Sobolev-type inequalities for a quadratic-plus-cubic potential on the line

(a) A particle on the line has H = −d²/dx² + V with V = |x|³/4 + x²/4 (ħ²/2m = 1). E₀ is its lowest energy. Bound E₀ from below by integrals over the classically allowed region.
(b) As in (a), with V = |x|³/2 + x²/4.
(c) As in (a), with V = 2|x|³ + x²/4.

Bounds are rounded outwards (lower ones down, upper ones up), and integrals are rounded up. Gaps and percentages come from the rounded numbers as printed.

(a) The ground state has no node, so work among even states. By symmetry all formulas are written for x > 0.

On the line, a well −v binds with energy at most κ², where κ^(2p − 1) = Cₚ∫vᵖ, C₁ = 1/2, C₂ = 3/16 and C₃ = 5/36 (Keller's sharp form of Sobolev's inequality). V increases, so with μ = V(R) it is at least μ − v, where v = μ − V on |x| < R and 0 elsewhere.

With x = Rs, μ − V = a(1 − s³) + b(1 − s²), where a = R³/4 and b = R²/4. With Iₚ = ∫vᵖ over (0, R), E₀ ≥ μ − (2CₚIₚ)^(2/(2p − 1)).

I₁ = R(3a/4 + 2b/3) = 3R⁴/16 + R³/6. At R = 1, with each term rounded up, that is at most 0.1875 + 0.1667 = 0.3542, so E₀ ≥ 1/4 + 1/4 − (0.3542)² > 0.374.

I₂ = R(9a²/14 + 7ab/6 + 8b²/15) = 9R⁷/224 + 7R⁶/96 + R⁵/30. At R = 1.6, with each term rounded up, that is at most 1.079 + 1.224 + 0.35 = 2.653, so E₀ ≥ (1/4)·1.6³ + (1/4)·1.6² − ((3/8)·2.653)^(2/3) > 0.667.

I₃ = R(81a³/140 + 67a²b/42 + 59ab²/40 + 16b³/35) = 81R¹⁰/8960 + 67R⁹/2688 + 59R⁸/2560 + R⁷/140. At R = 2, with each term rounded up, that is at most 9.26 + 12.77 + 5.9 + 0.92 = 28.85, so E₀ ≥ (1/4)·2³ + (1/4)·2² − ((5/18)·28.85)^(2/5) > 0.701.

Upper bound. The mean energy of any trial state is at least E₀. The state ψ = e^(−a²x²/2) has ⟨xⁿ⁺²⟩/⟨xⁿ⟩ = (n + 1)/(2a²) and ⟨x⟩ = 1/(√π·a), and kinetic energy a²/2. So ⟨H⟩ = a²/2 + 1/(4√π·a³) + 1/(8a²), which has a minimum near a = 0.918, and a = 9/10 gives E₀ ≤ 81/200 + 250/(729√π) + 25/162 < 0.753.

So 0.701 ≤ E₀ ≤ 0.753, a gap of 6.9% of the zero-point energy. Numerically (uncertified) E₀ ≈ 0.7503. On the same scale the lower bounds 0.374, 0.667 and 0.701 miss it by 50%, 11% and 6.6%, and the upper by 0.36%.

(b) With x = Rs, μ − V = a(1 − s³) + b(1 − s²), where a = R³/2 and b = R²/4.

I₁ = R(3a/4 + 2b/3) = 3R⁴/8 + R³/6. At R = 1, with each term rounded up, that is at most 0.375 + 0.1667 = 0.5417, so E₀ ≥ 1/2 + 1/4 − (0.5417)² > 0.4565.

I₂ = R(9a²/14 + 7ab/6 + 8b²/15) = 9R⁷/56 + 7R⁶/48 + R⁵/30. At R = 1.5, with each term rounded up, that is at most 2.746 + 1.662 + 0.254 = 4.662, so E₀ ≥ (1/2)·1.5³ + (1/4)·1.5² − ((3/8)·4.662)^(2/3) > 0.7987.

I₃ = R(81a³/140 + 67a²b/42 + 59ab²/40 + 16b³/35) = 81R¹⁰/1120 + 67R⁹/672 + 59R⁸/1280 + R⁷/140. At R = 1.7, with each term rounded up, that is at most 14.58 + 11.83 + 3.22 + 0.3 = 29.93, so E₀ ≥ (1/2)·1.7³ + (1/4)·1.7² − ((5/18)·29.93)^(2/5) > 0.8459.

Upper bound. The state ψ = e^(−a²x²/2) has ⟨xⁿ⁺²⟩/⟨xⁿ⟩ = (n + 1)/(2a²) and ⟨x⟩ = 1/(√π·a), and kinetic energy a²/2. So ⟨H⟩ = a²/2 + 1/(2√π·a³) + 1/(8a²), which has a minimum near a = 1.02, and a = 1 gives E₀ ≤ 1/2 + 1/(2√π) + 1/8 = 5/8 + 1/(2√π) < 0.9071.

So 0.8459 ≤ E₀ ≤ 0.9071, a gap of 6.8% of the zero-point energy. Numerically (uncertified) E₀ ≈ 0.90329. On the same scale the lower bounds 0.4565, 0.7987 and 0.8459 miss it by 49%, 12% and 6.4%, and the upper by 0.42%.

(c) With x = Rs, μ − V = a(1 − s³) + b(1 − s²), where a = 2R³ and b = R²/4.

I₁ = R(3a/4 + 2b/3) = 3R⁴/2 + R³/6. At R = 0.8, with each term rounded up, that is at most 0.6144 + 0.0854 = 0.6998, so E₀ ≥ 2·0.8³ + (1/4)·0.8² − (0.6998)² > 0.694.

I₂ = R(9a²/14 + 7ab/6 + 8b²/15) = 18R⁷/7 + 7R⁶/12 + R⁵/30. At R = 1.2, with each term rounded up, that is at most 9.22 + 1.75 + 0.09 = 11.06, so E₀ ≥ 2·1.2³ + (1/4)·1.2² − ((3/8)·11.06)^(2/3) > 1.234.

I₃ = R(81a³/140 + 67a²b/42 + 59ab²/40 + 16b³/35) = 162R¹⁰/35 + 67R⁹/42 + 59R⁸/320 + R⁷/140. At R = 1.3, with each term rounded up, that is at most 63.81 + 16.92 + 1.51 + 0.05 = 82.29, so E₀ ≥ 2·1.3³ + (1/4)·1.3² − ((5/18)·82.29)^(2/5) > 1.320.

Upper bound. The state ψ = e^(−a²x²/2) has ⟨xⁿ⁺²⟩/⟨xⁿ⟩ = (n + 1)/(2a²) and ⟨x⟩ = 1/(√π·a), and kinetic energy a²/2. So ⟨H⟩ = a²/2 + 2/(√π·a³) + 1/(8a²), which has a minimum near a = 1.30, and a = 4/3 gives E₀ ≤ 8/9 + 27/(32√π) + 9/128 < 1.436.

So 1.320 ≤ E₀ ≤ 1.436, a gap of 8.1% of the zero-point energy. Numerically (uncertified) E₀ ≈ 1.4261. On the same scale the lower bounds 0.694, 1.234 and 1.320 miss it by 51%, 13% and 7.4%, and the upper by 0.69%.